Error bounds on the F1–C2 π bond order in FCHCHCHCHCHO

C₅H₅FO is the planar all-trans zigzag F–CH–CH–CH–CH–CH–O, numbered 1 to 7 in that order. Its chain bonds lie in the yz plane at ±30° to +y, with the even atoms towards +z, and all its angles are 120°. It has F1–C2 = 1.33, C2–C3 = 1.35, C3–C4 = 1.45, C4–C5 = 1.36, C5–C6 = 1.47, C6–O7 = 1.22 and C–H = 1.09 Å. Ĥ is the Coulomb Hamiltonian of 8 π electrons (44 more are frozen) in 7 orbitals: π₁² π₂² π₃² π₄² of Hartree–Fock (RHF) in cc-pVDZ, and the 3 virtual π combinations closest to the STO-3G space. Its rounded integrals define a finite-basis problem, not the continuum one. Energies are in mEh, with totals counted from E(RHF) = −366.521 Eh. The Fock levels are π₁ −710 (87% on F1), π₂ −535 (45% on O7), π₃ −461 (32% on C3), π₄ −337 (31% on C5), π₅ 135 (25% on C4), π₆ 276 (30% on C6) and π₇ 378. Percentages are uncertified weights of orbitals on atoms and, below, of vectors in excitations i → a of the RHF determinant (only the largest are listed).

ψ is the lowest of 490 ¹A′ states (in Cs), and A is the F1–C2 π bond order, ½(u†v + v†u) summed over spin, for their atomic p_x orbitals u and v. Operators are projected on these states. Atomic orbitals are the valence STO-3G functions, projected on the active orbitals and Löwdin-orthogonalized. Enclose ⟨A⟩ in ψ from the means E, a and standard deviations σ, Δ of Ĥ, A in trial states φ: configuration interaction truncated by excitation rank. A sharp floor under the second level may be used. Bounds are rounded outwards. Widths are taken from the printed bounds; other table entries, intermediate steps and diagnostics use unrounded values.

As an exception, ratios quoted in the text come from the printed numbers. Bounds on sin θ and the margin after ± are rounded up, and the worst-case cos θ down.

The one-electron matrix of A has the rounded eigenvalues −0.5, 0 (×5), 0.5. Filling the unrounded ones from either end with 4 pairs gives A₋ = −1 ≤ A ≤ A₊ = 1. Shell by shell, RHF gives 2×0.3178 (π₁) − 2×0.0030 (π₂) − 2×0.0761 (π₃) − 2×0.1058 (π₄) ≈ 0.266. The determinant's Δ² = 2×0.201² (π₁ → π₆) + 2×0.197² (π₁ → π₅) + 2×0.108² (π₁ → π₇) + 2×0.0833² (π₄ → π₅) + 2×0.0798² (π₄ → π₆) + 2×0.0739² (π₃ → π₅) + … ≈ 0.487², and its σ² = 247² is 7.6% π₃ π₄ → π₅ π₆, 7.0% π₂² → π₅ π₆ and 6.9% π₄² → π₅². The second ¹A′ level (23% π₄² → π₅²), rounded down, is β = 225. A verified Cholesky factorization of Ĥ − β plus a rank-one term proves that only ψ lies below it (this step needs the whole matrix, and is not timed below).

Write ψ = φ cos θ + χ sin θ, with χ ⊥ φ. Any admixture of levels above β adds to the spread of φ's energy, so (Temple, Eckart) tan θ ≤ σ/(β − E), which for CISD is 84.73/(225 + 74.7): at worst, sin θ = 0.2721 and cos θ = 0.9622. If B ⪰ 0 has mean b in φ, Cauchy–Schwarz gives ⟨B⟩ ≥ ⟨ψ|B|φ⟩²/b ≥ (b cos θ − Δ sin θ)²/b for a positive bracket (Weinhold). Here a = 0.255 and Δ = 0.4705. For B = A + 1 the bracket is 1.255×0.9622 − 0.4705×0.2721 = 1.080, so ⟨A⟩ ≥ −1 + 1.080²/1.255 ≈ −0.08. For B = 1 − A the bracket is 0.745×0.9622 − 0.4705×0.2721 = 0.589, so ⟨A⟩ ≤ 1 − 0.589²/0.745 ≈ 0.54. Without Δ, the bound a ± (A₊ − A₋) sin θ = 0.255 ± 0.545 is 1.8 times as wide.

The same steps for each trial state, with the milliseconds taken to find it, give:
φ | dimension | ms | E | σ | a | Δ | sin θ ≤ | lower | upper
RHF | 1 | <0.1 | 0.0 | 247 | 0.266 | 0.487 | 0.740 | −0.81 | 0.98
CISD | 91 | 0.3 | −74.7 | 84.7 | 0.255 | 0.470 | 0.273 | −0.08 | 0.54
CISDT | 255 | 2 | −75.2 | 82.9 | 0.254 | 0.470 | 0.267 | −0.07 | 0.53
CISDTQ | 420 | 5 | −79.7 | 14.2 | 0.253 | 0.468 | 0.0465 | 0.207 | 0.298
CISDTQ5 | 480 | 7 | −79.7 | 12.8 | 0.253 | 0.468 | 0.0419 | 0.211 | 0.293

Every interval contains the RHF value, 0.2658, so the direction of the correlation shift is not decided. The width at CISDTQ5 is 6.3 times 0.0131, the distance from RHF's 0.2658 to the uncertified true 0.2527.

Diagonalization (uncertified) gives E₀ = −79.78 and ⟨A⟩ = 0.2527, and locates the slack. For some of the trial states, the table compares the bound on sin θ that an exact E₀ would allow with the true value, and then shows what the error χ is made of and how much it changes ⟨A⟩:
φ | E − E₀ | Eckart's √((E − E₀)/(β − E₀)) | true sin θ | χ | unsigned cosine of χ and (A − a)φ | linear term, sin 2θ ⟨χ, Aφ⟩ | ⟨A⟩ − a
CISD | 5.1 | 0.13 | 0.065 | 72% quadruples | 0.042 | −0.0026 | −0.0028
CISDT | 4.6 | 0.13 | 0.059 | 88% quadruples | 0.016 | −0.00086 | −0.0010
CISDTQ | 0.088 | 0.017 | 0.0063 | 66% 6-fold excitations | 0.010 | −6.1×10⁻⁵ | −6.3×10⁻⁵
CISDTQ5 | 0.066 | 0.015 | 0.0053 | 97% 6-fold excitations | 0.0032 | −1.6×10⁻⁵ | −1.8×10⁻⁵

At CISDT, the bound on sin θ is 4.5 times the truth: it allows for an error only 305 above E₀, while the root-mean-square excitation is 1400. For CISDT, (A − a)φ is 90% singles and χ mainly quadruples, and taking the two as parallel overstates the linear term 62-fold.

With CISDTQ5's sin θ ≤ 0.0419, the same quantity at some other places is bounded too:
place | range | RHF | a | Δ | lower | upper
C2–C3 | [−1, 1] | 0.908 | 0.847 | 0.402 | 0.810 | 0.879
C3–C4 | [−1, 1] | 0.341 | 0.325 | 0.505 | 0.280 | 0.368
C4–C5 | [−1, 1] | 0.891 | 0.836 | 0.404 | 0.799 | 0.869
C5–C6 | [−1, 1] | 0.321 | 0.298 | 0.498 | 0.254 | 0.341
C6–O7 | [−1, 1] | 0.899 | 0.858 | 0.393 | 0.822 | 0.890

This proves the order {F1–C2, C5–C6, C3–C4} < {C4–C5, C2–C3, C6–O7}.

Varying C2–C3, with new orbitals, CISDTQ5 gives:
C2–C3 | β − E | σ | sin θ ≤ | range | a | Δ | lower | upper
1.20 Å | 344 | 11.3 | 0.0329 | [−1, 1] | 0.239 | 0.473 | 0.207 | 0.272
1.35 Å | 305 | 12.8 | 0.0419 | [−1, 1] | 0.253 | 0.468 | 0.211 | 0.293
1.50 Å | 260 | 14.3 | 0.0551 | [−1, 1] | 0.26 | 0.464 | 0.20 | 0.32
1.60 Å | 236 | 15.4 | 0.0651 | [−1, 1] | 0.27 | 0.462 | 0.20 | 0.34